Free energy of a spin-1/2 Heisenberg cluster on an antiprism over a 5-gon

Quantum spins a, b, c, d, e, f, g, h, i, j of size 1/2 have H = ΣJ S·S′ = a·b + a·j + b·c + c·d + d·e + e·f + f·g + g·h + h·i + i·j − (a·c + a·i + b·d + b·j + c·e + d·f + e·g + f·h + g·i + h·j). With ħ and Boltzmann's constant 1, bound F = −T ln Z at T = 1.

Bounds are rounded outwards (lower ones down, upper ones up), and the gaps between them come from the printed numbers.

There are 2¹⁰ = 1024 states. With X = S(S + 1) = 3/4, the means mₙ of Hⁿ over them are m₁ = 0, m₂ = ΣJ²XX′/3 = (10×(3/4)² + 10×(3/4)²)/3 = 15/4 and, with ten triangles, m₃ = (2/3)ΣΠ(JX) − ΣJ³XX′/6 = (2/3)(−10×27/64) − 0/6 = −45/16. Exact integer traces give the next ones as 1275/32, −5445/64, 91905/128, −1331925/512.

Adding angular momenta, b·(a + c) ≥ −1, −c·(a + e) ≥ −1/2, −i·(a + g) ≥ −1/2, j·(a + i) ≥ −1, −d·(b + f) ≥ −1/2, −j·(b + h) ≥ −1/2, d·(c + e) ≥ −1, f·(e + g) ≥ −1, −e·g ≥ −1/4, −f·h ≥ −1/4 and h·(g + i) ≥ −1, so H ≥ −15/2. Likewise b·(a + c) ≤ 1/2, −c·(a + e) ≤ 1, −i·(a + g) ≤ 1, j·(a + i) ≤ 1/2, −d·(b + f) ≤ 1, −b·j ≤ 3/4, d·(c + e) ≤ 1/2, f·(e + g) ≤ 1/2, −e·g ≤ 3/4, −h·(f + j) ≤ 1 and h·(g + i) ≤ 1/2, so H ≤ 8.

Z/1024 is the mean over the spectrum of φ(x) = exp(−x), whose derivatives alternate in sign. A Gauss, Radau or Lobatto rule replaces the spectrum by a few weighted nodes with the same first K moments. It fixes none, one or both of those two ends as nodes, and the others are the roots of an orthogonal polynomial. By Hermite's remainder it overestimates Z if it has a node at −15/2, and otherwise underestimates it.
K = 2: Radau gives (1/16) φ(−15/2) + (15/16) φ(1/2) ≈ 113.00 + 0.57, so F ≥ −11.664.
   Radau gives (256/271) φ(−15/32) + (15/271) φ(8) ≈ 1.510 + 2×10⁻⁵, so F ≤ −7.343.
K = 3: Lobatto gives (106/2821) φ(−15/2) + 0.9370 φ(1/12) + (15/589) φ(8) ≈ 67.94 + 0.86 + 9×10⁻⁶, so F ≥ −11.163.
   Gauss, from the roots of 4x² + 3x − 15, gives 0.4049 φ((−3 − √249)/8) + 0.5951 φ((−3 + √249)/8) ≈ 4.235 + 0.120, so F ≤ −8.402.
K = 4: Radau, from the roots of 200x² − 52x − 649, gives 0.009189 φ(−15/2) + 0.5120 φ(−1.676) + 0.4788 φ(1.936) ≈ 16.61 + 2.74 + 0.07, so F ≥ −9.898.
   Radau, from the roots of 4240x² + 6412x − 14385, gives 0.31847 φ(−2.7472) + 0.6766 φ(1.235) + 0.004915 φ(8) ≈ 4.968 + 0.197 + 2×10⁻⁶, so F ≤ −8.573.
K = 5: Lobatto, from the roots of 11735x² + 5060x − 38756, gives 0.0061965 φ(−15/2) + 0.429455 φ(−2.04564) + 0.5622 φ(1.614) + 0.002172 φ(8) ≈ 11.2035 + 3.3215 + 0.1119 + 7×10⁻⁷, so F ≥ −9.616.
   Gauss, from the roots of 1616x³ + 3048x² − 14884x − 6885, gives 0.11803 φ(−3.9464) + 0.5923 φ(−0.4330) + 0.2897 φ(2.493) ≈ 6.108 + 0.913 + 0.024, so F ≤ −8.883.
K = 6: Radau, from the roots of x³ + 0.2880x² − 8.795x + 0.9255, gives 0.002382 φ(−15/2) + 0.1990 φ(−3.162) + 0.5873 φ(0.1057) + 0.2113 φ(2.768) ≈ 4.307 + 4.700 + 0.528 + 0.013, so F ≥ −9.188.
   Radau, from the roots of x³ + 2.908x² − 7.665x − 7.727, gives 0.085630 φ(−4.2776) + 0.54445 φ(−0.8236) + 0.36934 φ(2.193) + 0.00058039 φ(8) ≈ 6.171 + 1.241 + 0.041 + 2×10⁻⁷, so F ≤ −8.940.

Twenty traces took 0.8 s. Gaps are relative to −T ln 1024 − F, which is 2.11 at the last row's midpoint, and some odd K are skipped.
K | F ≥ | F ≤ | gap
6 | −9.188 | −8.940 | 12%
7 | −9.122 | −9.013 | 5.2%
8 | −9.054 | −9.024 | 1.4%
9 | −9.046 | −9.035 | 0.52%
10 | −9.0388 | −9.0367 | 0.10%
12 | −9.037726 | −9.037625 | 0.0048%
14 | −9.0376750 | −9.0376715 | 0.00017%
15 | −9.03767379 | −9.03767303 | 3.6×10⁻⁵%
For the lower bound at K = 6, the bond-by-bond floor −10 gives −9.536, and the floor −6.64 from a certified diagonalization gives −9.118.

The susceptibility has χT = tr M²e^(−H/T)/Z, with M = ΣSᶻ. The same rules bound that trace, on the spectrum weighted by M², and it is divided by the opposite bound on Z. The mean of M² over all states is ΣX/3 = 5/2, that of M²H is (2/9)ΣJXX′ = 0, and higher powers of H give 55/8, −75/16, 3525/64, −13275/128. With K = 12:
T | F ≥ | F ≤ | χT ≥ | χT ≤
4 | −28.222 | −28.221 | 2.418 | 2.419
2 | −14.895 | −14.894 | 2.178 | 2.179
1 | −9.038 | −9.037 | 1.480 | 1.482
1/2 | −7.17 | −7.14 | 0.59 | 0.66
1/4 | −7.01 | −6.64 | 0.04 | 1.77